Bounds on the spin states of a dimer of corner-sharing t₂g ions with eight electrons

The cluster has six orbitals and eight electrons, with model parameters in eV:
- ion A: orbitals xz, yz and xy at ε = 0, with xz raised by 0.3; U = 3, J = 0.7
- ion B: orbitals xz, yz and xy at ε = −1, with xz raised by 0.3; U = 3, J = 0.7
Each atom has Σ εᵢnᵢ + U Σ nᵢ↑nᵢ↓, plus Kanamori's (U − 5J/2)nᵢnⱼ − 2J Sᵢ·Sⱼ + J(c†ᵢ↑c†ᵢ↓cⱼ↓cⱼ↑ + h.c.) for each pair of its orbitals. The hopping −t Σσ (c†ᵢσ cⱼσ + h.c.) has t = 0.3 for A(xz)–B(xz) and A(yz)–B(yz).

E(S) is this finite model's lowest energy with total spin S, measured from 14.3 eV, the rounded minimum without hopping. Which spin is lowest, and how much of the Hilbert space does a proof need?

Bounds are rounded outwards (lower ones down, upper ones up). Unless stated otherwise, differences and percentages come from the printed numbers, and those marked ≤ are rounded up.

Write n(s) for an atom with n electrons and spin s. The atomic multiplets used below are
- A: 2(1) at 0.9; 3(3/2) at 3; 3(1/2) at 5.038, 5.1 and 6.562; 4(1) at 9.2 and 9.5; 4(0) at 10.6; 5(1/2) at 16.6
- B: 3(1/2) at 2.038 and 3.562; 4(1) at 5.2; 4(0) at 6.466, 6.6, 6.9 and 8.834; 5(1/2) at 11.3 and 11.6; 6(0) at 18.6

Sort the states of spin S into classes by the multiplet on each atom. If a state's parts have lengths xₖ, then ⟨H⟩ ≥ Σ fₖxₖ² − 2Σ τₖₗxₖxₗ, where fₖ is class k's atomic energy and τₖₗ, for l < k, is the norm of the hopping between two classes. So this comparison matrix's lowest eigenvalue bounds E(S) from below. H also conserves the parity of the electron count in each of {A(xz), B(xz)}, {A(yz), B(yz)}, A(xy) and B(xy), so each parity sector can have its own matrix, and E(S) is at least the least of their bounds. Numerically a lowest state lies in (even, odd, odd, even) for S = 1 and 2. There the matrix has 13 classes for S = 1 and two classes for S = 2.

class | A B | f | τ to earlier rows, S = 1 | τ to earlier rows, S = 2 | x² at the bound, S = 2 | true weight
1 | 3(3/2) 5(1/2) | 0 | – | – | 0.582 | 0.582
2 | 4(1) 4(1) | 0.1 | 0.173 to 1 | 0.300 to 1 | 0.418 | 0.418
3 | 4(0) 4(1) | 1.5 | – | no such state | – | –
4 | 4(1) 4(0) | 1.5 | 0.245 to 1 | no such state | – | –
5 | 4(1) 4(0) | 1.666 | 0.305 to 1 | no such state | – | –
6 | 3(1/2) 5(1/2) | 2.1 | 0.245 to 2, 0.300 to 3, 0.173 to 4, 0.216 to 5 | no such state | – | –
7 | 4(1) 4(0) | 2.1 | – | no such state | – | –
8 | 3(1/2) 5(1/2) | 2.338 | 0.250 to 2, 0.177 to 3, 0.177 to 4, 0.0555 to 5, 0.117 to 7 | no such state | – | –
9 | 3(1/2) 5(1/2) | 3.862 | 0.165 to 2, 0.117 to 3, 0.117 to 4, 0.0841 to 5, 0.177 to 7 | no such state | – | –
10 | 4(1) 4(0) | 4.034 | 0.165 to 1, 0.116 to 6, 0.103 to 8, 0.156 to 9 | no such state | – | –
11 | 5(1/2) 3(1/2) | 4.338 | 0.250 to 2, 0.177 to 3, 0.177 to 4, 0.276 to 5, 0.117 to 7, 0.0162 to 10 | no such state | – | –
12 | 2(1) 6(0) | 5.2 | 0.346 to 1, 0.245 to 6, 0.250 to 8, 0.165 to 9 | no such state | – | –
13 | 5(1/2) 3(1/2) | 5.862 | 0.165 to 2, 0.117 to 3, 0.117 to 4, 0.0612 to 5, 0.177 to 7, 0.234 to 10 | no such state | – | –

With their entries unrounded, the matrices' lowest eigenvalues are at least −0.2556 and −0.2542. Next, keep all states below a cut in f. Alone they give an upper bound. Keeping their coupling to the rest, whose own block is replaced by floors from its comparison matrix, gives a lower bound. For S = 2 the cuts keep 12, 15 and 15 of 15 states. The last row is a verified diagonalization, and the others took 0.2 s in all.

method | E(1) | E(2)
classes by charge alone | ≥ −0.642 | ≥ −0.412
classes by multiplet | ≥ −0.284 | ≥ −0.272
classes by multiplet and parity | ≥ −0.256 | ≥ −0.255
cut at 1 eV | [−0.256, −0.130] | [−0.255, −0.254]
cut at 3 eV | [−0.243, −0.204] | [−0.255, −0.254]
cut at 6 eV | [−0.242, −0.241] | [−0.255, −0.254]
all states | [−0.2419, −0.2418] | [−0.2542, −0.2541]

For S = 2 the multiplet bound in the sector shown is tight to 10⁻⁶ eV before rounding. The ground state is a quintet, as the same diagonalization puts the spins not shown at or above −0.07 eV, and the triplet is 12.2 to 12.4 meV higher. Given its upper bound, the rows down to the cut at 3 eV already exclude the other spin shown.

With every hopping scaled, the bound by multiplet and parity and a numerical eigenvector give these brackets.

factor | E(1) | E(2) | width/|E(2)|
0.25 | [−0.02385, −0.02370] | [−0.04014, −0.04013] | ≤0.03%
0.5 | [−0.0806, −0.0790] | [−0.10812, −0.10811] | ≤0.01%
1.5 | [−0.504, −0.458] | [−0.40277, −0.40276] | ≤0.01%
2 | [−0.816, −0.719] | [−0.62476, −0.62475] | ≤0.01%